The saturation field of the Hubbard model on a chain with four-rings and four sites per cell

Spin-½ electrons move on an infinite one-dimensional lattice with sites A, B, C and D in each cell. Each cell's bonds, with the far end's cell offset in brackets, are of four types:
  α: A–C, B–C
  β: C–D
  γ: A–B(1)
  δ: C–C(1)
Coordination numbers are 2 for A and B, 5 for C, and 1 for D.

  H = −Σ_bonds t T_ij + Σ_sites (U/2) q_i²,

with T_ij = Σ_σ (c†_iσ c_jσ + h.c.) and q_i = n_i − 1. Here t = 1 and U = 1. There is n = 1 electron per site. A field adds −ω times the total Sᶻ. What is the least ω = ω_c at which the state with all spins up is a ground state?

Bounds are rounded outwards (lower ones down, upper ones up), and Lanczos's values of Δ up. Percentages come from the printed bounds.

A lower bound on ω_c. The polarized state cannot hop, and is an eigenstate of H with energy 0 per site. If one flipped spin changes H by Δ, a dilute gas of them wins for ω < −Δ. Apply −S⁻_A − S⁻_B + 4 S⁻_C, summed over the cells R with phase exp(ikR) at k = π. Lanczos's recursion from this state has the diagonal elements 0, 1, 2187/2224, ≈1.0402, ≈0.94436 and squared couplings 134/9, 8896/603, ≈9.5368, ≈9.0368. Numbers marked ≈ are rounded from exact fractions, which the later steps use. Two vectors give Δ = 0.5 − √(0.25 + 134/9) ≤ −3.3908, and further ones −4.7299, −5.1308 and −5.2680.
A larger basis has every configuration, up to translation, that H reaches in a few steps from a flip within one site. With 160 of them, the lowest Δ is about −3.270 at k = 0, −3.603 at π/6, −4.121 at π/3, −4.634 at π/2, −5.056 at 2π/3, −5.331 at 5π/6 and −5.427 at π. At k = π the proved bounds are:
steps | configurations | ω_c is at least
1 | 14 | 3.4275
2 | 34 | 4.7340
3 | 64 | 5.1641
4 | 96 | 5.3271
6 | 160 | 5.4266
9 | 256 | 5.4600
12 | 352 | 5.4679
The flip can also fall apart. A hole at k = π changes H by at most −2.7143, and a distant down electron at k = 0 by at most −2.7143, so ω_c ≥ 5.4286, which is no better.

An upper bound. Spread the terms of one cell of H − ωSᶻ over equivalent places in a cluster operator h, or in several (I, II, …). The whole is then a positive sum of symmetric copies of these, so if all spins up is lowest in each, it is an exact ground state. The table has the least ω for which this was proved, with each type of term's total shared equally and with the shares optimized. In equal sharing, each of several clusters counts once for every symmetric copy that it has per cell. The equivalent sites are A ~ B. Sites are named by position, so B1 is site B of cell 1.
row | sites | bonds | equal weights | optimized | excess over 5.4679 | seconds
(a) | C0 D0; A0 B1; A0 C0; C0 C1 | 1β; 1γ; 1α; 1δ | 9.513 | 5.825 | 6.5% | 0.1
(b) | A0 C0 D0; A0 C0 B1; A0 C0 C1 | 1α 1β; 1α 1γ; 1α 1δ | 8.304 | 5.786 | 5.8% | 0.4
(c) | A0 C0 B1; C0 D0 C1 | 1α 1γ; 1β 1δ | 6.695 | 5.805 | 6.2% | 0.2
(d) | A0 C0 B1 C1; A0 B0 C0 D0 | 2α 1γ 1δ; 2α 1β | 6.973 | 5.760 | 5.3% | 0.3
(e) | A0 C0 B1 C1; A0 C0 D0 B1 | 2α 1γ 1δ; 1α 1β 1γ | 8.972 | 5.760 | 5.3% | 0.3
(f) | A0 C0 D0 B1 C1 | 2α 1β 1γ 1δ | 5.779 | 5.746 | 5.1% | 0.3
(g) | A0 C0 D0 B1 C1 D1 | 2α 2β 1γ 1δ | 5.736 | 5.736 | 4.9% | 0.3
(h) | A0 B0 C0 D0 B1 C1 D1 | 3α 2β 1γ 1δ | 5.821 | 5.716 | 4.5% | 3
(i) | A0 C0 A1 B1 C1 D1 C2 | 3α 1β 1γ 2δ | 6.630 | 5.649 | 3.3% | 3

Row (a), with sites numbered from 1 as listed, has bonds β 12 in I, γ 12 in II, α 12 in III and δ 12 in IV. At ω = 5.83, take
  h on I = −T_12 − 0.004 q_1² + 0.5 q_2² − 0.596 Sᶻ_1 − 5.83 Sᶻ_2.
  h on II = −T_12 − 4.006(Sᶻ_1 + Sᶻ_2)/2.
  h on III = −2 T_12 + q_1² − 0.039 q_2² − 7.654 Sᶻ_1 − 1.738 Sᶻ_2.
  h on IV = −T_12 + 0.543(q_1² + q_2²)/2 − 3.496(Sᶻ_1 + Sᶻ_2)/2.
All spins up has −3.213, −2.003, −4.696 and −1.748. With Sᶻ lower by ½, 1, 3/2, … the lowest levels exceed that by about 0.001, 0.002, 3.61, 6.43 on I; 0.002, 0.003, 2.00, 4.01 on II; 0.001, 0.002, 5.31, 9.39 on III; 0.15, 0.001, 1.89, 3.50 on IV. So ω_c ≤ 5.83. The table's 5.825 has a separate certificate, not shown, with less rounded coefficients.

Row (b) has bonds α 12, β 23 in I, α 12, γ 13 in II and α 12, δ 23 in III. At ω = 5.79, take
  h on I = −T_23 − 0.005 q_2² + 0.5 q_3² − 0.003 Sᶻ_1 − 0.6 Sᶻ_2 − 5.79 Sᶻ_3.
  h on II = −0.01 T_12 − T_13 + 0.007 q_1² + 0.004 q_3² − 2.037 Sᶻ_1 − 1.996 Sᶻ_3 − 0.009 Sᶻ_2.
  h on III = −1.99 T_12 − T_23 + 0.989 q_1² + 0.633 q_2² − 0.128 q_3² − 7.544 Sᶻ_1 − 3.378 Sᶻ_2 − 1.803 Sᶻ_3.
All spins up has −3.1965, −2.021 and −6.3625. The levels exceed that by about 0.0004, 0.002, 0.003, 0.005, 3.60, 6.39 on I; 0.0007, 0.001, 0.02, 0.03, 2.04, 4.04 on II; 0.07, 0.002, 1.63, 3.22, 8.54, 12.73 on III. So ω_c ≤ 5.79. The table's 5.786 has a separate certificate.

Row (f) has bonds α 12 45, β 23, γ 14, δ 25. At ω = 5.75, take
  h = −2.219 T_12 + 0.219 T_45 − T_23 − T_14 − T_25 + 1.039 q_1² − 0.039 q_4² + 0.448 q_2² + 0.052 q_5² + 0.5 q_3² − 10.652 Sᶻ_1 − 0.848 Sᶻ_4 − 4.123 Sᶻ_2 − 1.627 Sᶻ_5 − 5.75 Sᶻ_3.
All spins up has −11.5. The levels exceed that by about 0.08, 0.003, 0.16, 0.36, 2.13, 3.77, 7.28, 10.16, 17.20, 23.00. So ω_c ≤ 5.75. The table's 5.746 has a separate certificate.

Row (i) is best, and equal weights reach only 5.736. Result: 5.4679 ≤ ω_c ≤ 5.649. So no larger complex can lie more than 0.1811 per flip below the best of the trial states. The upper bound comes from row (i), by a separate certificate that is not shown.